Josephson array at offset charge 1/2 on the diamond lattice: moment bootstrap

On the infinite diamond lattice, each site has a phase θ and an integer charge n = −i∂/∂θ. A site has 4 neighbours. With ν = n − 1/2 and θ_ij = θ_i − θ_j,
H = ½ Σ ν_i² + 0.2 Σ_⟨ij⟩ ν_i ν_j − ¼ Σ_⟨ij⟩ cos θ_ij.
Bound the ground-state energy per site, e.

Bounds and proved ranges are rounded outwards (lower ends down, upper ends up). Gaps come from the rounded bounds.

A first lower bound is an uncertainty relation. Let C + iS = ¼ Σ_j exp i(θ − θ_j) around a site, so that C² + S² ≤ 1. For A = ν − i(3/2)S, A†A ≥ 0 reads ν² ≥ (3/2)C − (9/4)S². Using 2ν_i ν_j ≥ −ν_i² − ν_j², a site's energy is at least 0.1ν² − ½C ≥ 0.225C² − 0.35C − 0.225, so e ≥ −13/36. Using instead ν² ≥ 1/4 and C ≤ 1 gives −0.475.

Trial states give the upper bounds −0.067 from a mean-field product with ⟨n⟩ = 0.50 and |⟨exp iθ⟩| = 0.71; −0.083 from a product of clusters of 4 sites.

The bootstrap works with the moments of a large periodic lattice's ground state, which stays a ground state when averaged over the space group, complex conjugation, the global phase and (θ, ν) → (−θ, −ν). Let 1 be a neighbour of site 0, and average over the choices. Products are Weyl-ordered. Then
e = ½⟨ν²⟩ + 0.4⟨ν₀ν₁⟩ − ½⟨cos(θ₀ − θ₁)⟩.
Minimizing this under constraints that the ground state obeys gives a lower bound. For any operators O, the matrix ⟨O†O′⟩ is positive (positivity), and ⟨[H, O]⟩ = 0 (stationarity). As no O can lower the energy, the matrix G(O, O′) = ½⟨O†[H, O′] + O′†[H, O]⟩ is positive too (stability). For example,
G(ν, ν) = ½⟨cos(θ₀ − θ₁)⟩
G(exp(iθ), exp(iθ)) = 1/2

The first rung is positivity for the operators 1, ν₀, and ν_j and exp ±iθ_0j for the 4 neighbours j of site 0. Later rungs add stationarity and stability, which grow with the moments in use, and these groups of operators (not counting any that the first rung has):
phases (17 operators): exp iθ within two steps
far (36 operators): ν and exp iθ_ij on bonds with an end within one step
two-step (36 operators): exp iθ_ik for two-step paths ijk that contain site 0
doubles (44 operators): exp 2iθ_ij on bonds at site 0, and exp ±i(θ_ji + θ_jk) for paths ijk that contain site 0
kicks (26 operators): exp iθ_i times 1, ν_i, ν_j or exp iθ_ij on the same bonds
currents (16 operators): ν_i exp ±iθ_ij there
integers: ⟨O†N(N − 1)O′⟩ is positive for phase factors O, as N = n₀ or n₀ + n_j is a whole number
Each dual certificate is checked in interval arithmetic. Its residual is controlled by a priori bounds from ⟨ν²⟩ ≤ 7.3, which holds because e is at most the energy of n = 0.

Each row keeps the earlier constraints. Where there was a choice, the first column shows the gap that each candidate would leave, and the best was taken. Gaps to −0.083 are relative to the best trial state's gain over the state n = 0, which is 0.225 + 0.083 = 0.308.
gap if added | added | moments | largest matrix | e ≥ | gap | seconds (other candidates excluded)
– | first rung | 7 | 14 | −0.211 | 42% | 0.01
phases 42%, far 36%, two-step 34%, doubles 30%, kicks 29%, currents 30%, integers 42%, stationarity 42%, stability 42% | kicks | 18 | 26 | −0.171 | 29% | 0.02
phases 26%, far 25%, two-step 27%, doubles 29%, currents 28%, integers 29%, stationarity 29%, stability 26% | far | 35 | 50 | −0.159 | 25% | 0.05
phases 24%, two-step 24%, doubles 24%, currents 22%, integers 24%, stationarity 24%, stability 24% | currents | 44 | 66 | −0.151 | 22% | 0.07
phases 22%, two-step 21%, doubles 20%, integers 22%, stationarity 21%, stability 21% | doubles | 93 | 110 | −0.145 | 20% | 0.2
phases 20%, two-step 19%, integers 19%, stationarity 20%, stability 20% | two-step | 145 | 146 | −0.141 | 19% | 0.6
phases 19%, integers 18%, stationarity 19%, stability 19% | integers | 183 | 146 | −0.139 | 18% | 0.5
phases 18%, stationarity 18%, stability 18% | stationarity | 183 | 146 | −0.138 | 18% | 0.6
phases 18%, stability 17% | stability | 372 | 146 | −0.136 | 17% | 1
– | phases | 402 | 146 | −0.136 | 17% | 1
The last rung has 23 stationarity equations. Its gap is 21% without far, 19% without currents, 19% without doubles, 18% without stationarity, 18% without stability, 18% without two-step, 18% without integers and still 17% without kicks or without phases.

Some optimal moments of the first and last rungs follow. They are uncertified, and quantities at an optimum use their unrounded values. Extremizing a moment on the last rung, with the energy held below the best trial state's, proves a range for it. A dash marks a first-rung moment that isn't in e.
moment | first rung | last rung | proved range
⟨ν²⟩ | 0.24 | 0.38 | 0.26 to 0.96
⟨cos(θ₀ − θ₁)⟩ | 0.61 | 0.57 | 0.31 to 0.67
⟨ν₀ν₁⟩ | −0.06 | −0.11 | −0.66 to −0.01
⟨cos(2θ₀ − 2θ₁)⟩ | – | 0.10 | −0.10 to 0.24
In all, −0.136 ≤ e ≤ −0.083. Fitted to the last rung's moments, the operator A ≈ ν₀ − 0.35i Σ_j sin θ_0j + 0.07i Σ_j sin 2θ_0j has ⟨A†A⟩ = 0.016 before rounding, against 0.38 for its first term alone, so its square is a nearly tight constraint.

With kicks, far, currents, doubles and two-step added, at other Josephson couplings:
factor | e ≥ | trial state's e | ⟨ν²⟩
1/4 | −0.006 | 0.024 | −0.01 to 0.33
1/2 | −0.031 | 0.018 | −0.01 to 0.66
2 | −0.451 | −0.383 | 0.26 to 1.38
4 | −1.191 | −1.100 | 0.50 to 1.99